Testing the textbook uncertainty estimate for a Coulomb-plus-quadratic potential in three dimensions

(a) A particle in three dimensions has H = −∇² + V with V = 4r² − 6/r (ħ²/2m = 1). E₀ is its lowest energy with angular momentum ℓ = 3. The kinetic energy here is at least (81/4)/⟨r²⟩. Let C be the minimum over s > 0 of F = 81/(4s²) + V(s). Prove or refute the claim E₀ ≥ C.
(b) As in (a), with V = 4r² − 10/r.
(c) As in (a), with V = 4r² − 16/r.

Bounds, including those on C, are rounded outwards (lower ones down, upper ones up). Gaps and percentages come from the rounded numbers as printed.

(a) Writing ψ = r³Yf(r), with Y a spherical harmonic, makes f a radial function in 9 dimensions, with ∇²f = f″ + 8f′/r and weight r⁸.

Jensen's inequality would settle it if V were convex in r², but −6/r is concave in it. Here F = 4s² − 6/s + 81/(4s²), and
  s²(F − 111/8) = 4s⁴ − 111s²/8 − 6s + 81/4 = 4(s² − 2)² + (17/8)(s − 24/17)² + 1/68 ≥ 0
while F(7/5) = 196/25 − 30/7 + 2025/196 = 68041/4900 < 13.886. So C is at most that, and at least 111/8 = 13.875.

The state f = e^(−a²r²/2) has ⟨rⁿ⁺²⟩/⟨rⁿ⟩ = (n + 9)/(2a²) and ⟨r⟩ = 128/(35√π·a), and kinetic energy 9a²/2. So ⟨H⟩ = 9a²/2 + 18/a² − 192a/(35√π), which has a minimum near a = 1.51, and a = 3/2 gives E₀ ≤ 81/8 + 8 − 288/(35√π) < 13.483. That is less than C, so the claim is false.

A valid lower bound. For real W(r), integrating ‖f′ + Wf‖² by parts gives H = A†A + U, with A = d/dr + W and U = V + div W − W², where div W = W′ + 8W/r (it is enough to treat f that vanish near r = 0). As A†A ≥ 0, E₀ ≥ inf U, and a number lies under U if the difference can be written with no negative term. With W = br + a, U = (4 − b²)r² − 2abr + 9b − a² + (8a − 6)/r, and inf U is largest near a = 0.750 and b = 1.75. For W = 7r/4 + 3/4,
  div W = 63/4 + 6/r and W² = 49r²/16 + 21r/8 + 9/16
  U = 15r²/16 − 21r/8 + 243/16
  U − 267/20 = 15r²/16 − 21r/8 + 147/80 = (15/16)(r − 7/5)² ≥ 0
so E₀ ≥ 267/20 = 13.35.

So 13.350 ≤ E₀ ≤ 13.483, a gap of 1.3% of the kinetic energy (10.3). Numerically (uncertified) E₀ ≈ 13.4617. On the same scale the lower bound misses it by 1.1%, and the upper by 0.21%. C ≈ 13.8824 lies above the numerical E₀ by 4.1% of that scale.

(b) Jensen's inequality would settle it if V were convex in r², but −10/r is concave in it. Here F = 4s² − 10/s + 81/(4s²), and
  s²(F − 549/50) = 4s⁴ − 549s²/50 − 10s + 81/4 = 4(s² − 11/6)² + (180/49)(s − 49/36)² + 97s²/7350 ≥ 0
while F(4/3) = 64/9 − 15/2 + 729/64 = 6337/576 < 11.01. So C is at most that, and at least 549/50 = 10.98.

The state f = e^(−a²r²/2) has ⟨rⁿ⁺²⟩/⟨rⁿ⟩ = (n + 9)/(2a²) and ⟨r⟩ = 128/(35√π·a), and kinetic energy 9a²/2. So ⟨H⟩ = 9a²/2 + 18/a² − 64a/(7√π), which has a minimum near a = 1.58, and a = 3/2 gives E₀ ≤ 81/8 + 8 − 96/(7√π) = 145/8 − 96/(7√π) < 10.39. That is less than C, so the claim is false.

A valid lower bound. With W = br + a, U = (4 − b²)r² − 2abr + 9b − a² + (8a − 10)/r, and inf U is largest near a = 1.25 and b = 1.59. For W = 8r/5 + 5/4,
  div W = 72/5 + 10/r and W² = 64r²/25 + 4r + 25/16
  U = 36r²/25 − 4r + 1027/80
  U − 7243/720 = 36r²/25 − 4r + 25/9 = (36/25)(r − 25/18)² ≥ 0
so E₀ ≥ 7243/720 > 10.05.

So 10.05 ≤ E₀ ≤ 10.39, a gap of 3.0% of the kinetic energy (11.3). Numerically (uncertified) E₀ ≈ 10.236. On the same scale the lower bound misses it by 1.6%, and the upper by 1.4%. C ≈ 10.993 lies above the numerical E₀ by 6.7% of that scale.

(c) Jensen's inequality would settle it if V were convex in r², but −16/r is concave in it. Here F = 4s² − 16/s + 81/(4s²), and
  s²(F − 32/5) = 4s⁴ − 32s²/5 − 16s + 81/4 = 4(s² − 8/5)² + (32/5)(s − 5/4)² + 1/100 ≥ 0
while F(4/3) = 64/9 − 12 + 729/64 = 3745/576 < 6.51. So C is at most that, and at least 32/5 = 6.4.

The state f = e^(−a²r²/2) has ⟨rⁿ⁺²⟩/⟨rⁿ⟩ = (n + 9)/(2a²) and ⟨r⟩ = 128/(35√π·a), and kinetic energy 9a²/2. So ⟨H⟩ = 9a²/2 + 18/a² − 512a/(35√π), which has a minimum near a = 1.71, and a = 5/3 gives E₀ ≤ 25/2 + 162/25 − 512/(21√π) < 5.23. That is less than C, so the claim is false.

A valid lower bound. With W = br + a, U = (4 − b²)r² − 2abr + 9b − a² + (8a − 16)/r, and inf U is largest near a = 2.00 and b = 1.35. For W = 4r/3 + 2,
  div W = 12 + 16/r and W² = 16r²/9 + 16r/3 + 4
  U = 20r²/9 − 16r/3 + 8
  U − 24/5 = 20r²/9 − 16r/3 + 16/5 = (20/9)(r − 6/5)² ≥ 0
so E₀ ≥ 24/5 = 4.8.

So 4.80 ≤ E₀ ≤ 5.23, a gap of 3.2% of the kinetic energy (13.4). Numerically (uncertified) E₀ ≈ 5.040. On the same scale the lower bound misses it by 1.8%, and the upper by 1.4%. C ≈ 6.407 lies above the numerical E₀ by 10% of that scale.